Sobolev-type inequalities for a quartic potential on the line

A particle on the line has H = −d²/dx² + V with V = 2x⁴ + 2|x|³ + 9x² (ħ²/2m = 1). E₀ is its lowest energy among odd states. Bound E₀ from below by integrals over the classically allowed region.

Bounds are rounded outwards (lower ones down, upper ones up), and integrals are rounded up. Gaps and percentages come from the rounded numbers as printed.

Writing ψ = xf(|x|) makes f a radial function in 3 dimensions, with ∇²f = f″ + 2f′/x and weight x². Below, x stands for |x|.

On the line, a well −v binds with energy at most κ², where κ^(2p − 1) = Cₚ∫vᵖ, C₁ = 1/2, C₂ = 3/16 and C₃ = 5/36 (Keller's sharp form of Sobolev's inequality). In the variable ln x, H ≥ μ says that the well x²(μ − V) binds with κ ≤ 1/2. V increases, so for μ = V(R) it is enough that Cₚ∫x^(2p − 1)(μ − V)ᵖ dx over (0, R) is at most (1/2)^(2p − 1).

With x = Rs, μ − V = a(1 − s⁴) + b(1 − s³) + k(1 − s²), where a = 2R⁴, b = 2R³ and k = 9R². Let Iₚ = ∫x^(2p − 1)(μ − V)ᵖ over (0, R).

I₁ = R²(a/3 + 3b/10 + k/4) = 2R⁶/3 + 3R⁵/5 + 9R⁴/4. At R = 0.75, with each term rounded up, that is at most 0.1187 + 0.1424 + 0.712 = 0.9731, within the allowed 1, so E₀ ≥ 2·0.75⁴ + 2·0.75³ + 9·0.75² = 837/128 > 6.53.

I₂ = R⁴(a²/12 + 45ab/308 + 7ak/60 + 9b²/140 + 13bk/126 + k²/24) = R¹²/3 + 45R¹¹/77 + 33R¹⁰/14 + 13R⁹/7 + 27R⁸/8. At R = 0.75, with each term rounded up, that is at most 0.0106 + 0.0247 + 0.1328 + 0.1395 + 0.3379 = 0.6455, within the allowed 2/3, so E₀ ≥ 2·0.75⁴ + 2·0.75³ + 9·0.75² = 837/128 > 6.53.

I₃ = R⁶(8a³/315 + 1532a²b/23205 + 29a²k/560 + 179ab²/3120 + 155abk/1716 + ak²/28 + b³/60 + 73b²k/1848 + 269bk²/8580 + k³/120) = 64R¹⁸/315 + 12256R¹⁷/23205 + 2537R¹⁶/1092 + 7261R¹⁵/2145 + 555R¹⁴/77 + 7263R¹³/1430 + 243R¹²/40. At R = 0.7, with each term rounded up, that is at most 0.0004 + 0.0013 + 0.0078 + 0.0161 + 0.0489 + 0.0493 + 0.0841 = 0.2079, within the allowed 9/40, so E₀ ≥ 2·0.7⁴ + 2·0.7³ + 9·0.7² = 27881/5000 > 5.57.

Upper bound. The mean energy of any trial state is at least E₀. The state f = e^(−a²x²/2) has ⟨xⁿ⁺²⟩/⟨xⁿ⟩ = (n + 3)/(2a²) and ⟨x⟩ = 2/(√π·a), and kinetic energy 3a²/2. So ⟨H⟩ = 3a²/2 + 15/(2a⁴) + 8/(√π·a³) + 27/(2a²), which has a minimum near a = 1.93, and a = 2 gives E₀ ≤ 6 + 15/32 + 1/√π + 27/8 = 315/32 + 1/√π < 10.41.

So 6.53 ≤ E₀ ≤ 10.41, a gap of 37% of the height above the bottom of the well. Numerically (uncertified) E₀ ≈ 10.370. On the same scale the lower bounds 6.53, 6.53 and 5.57 miss it by 37%, 37% and 46%, and the upper by 0.39%.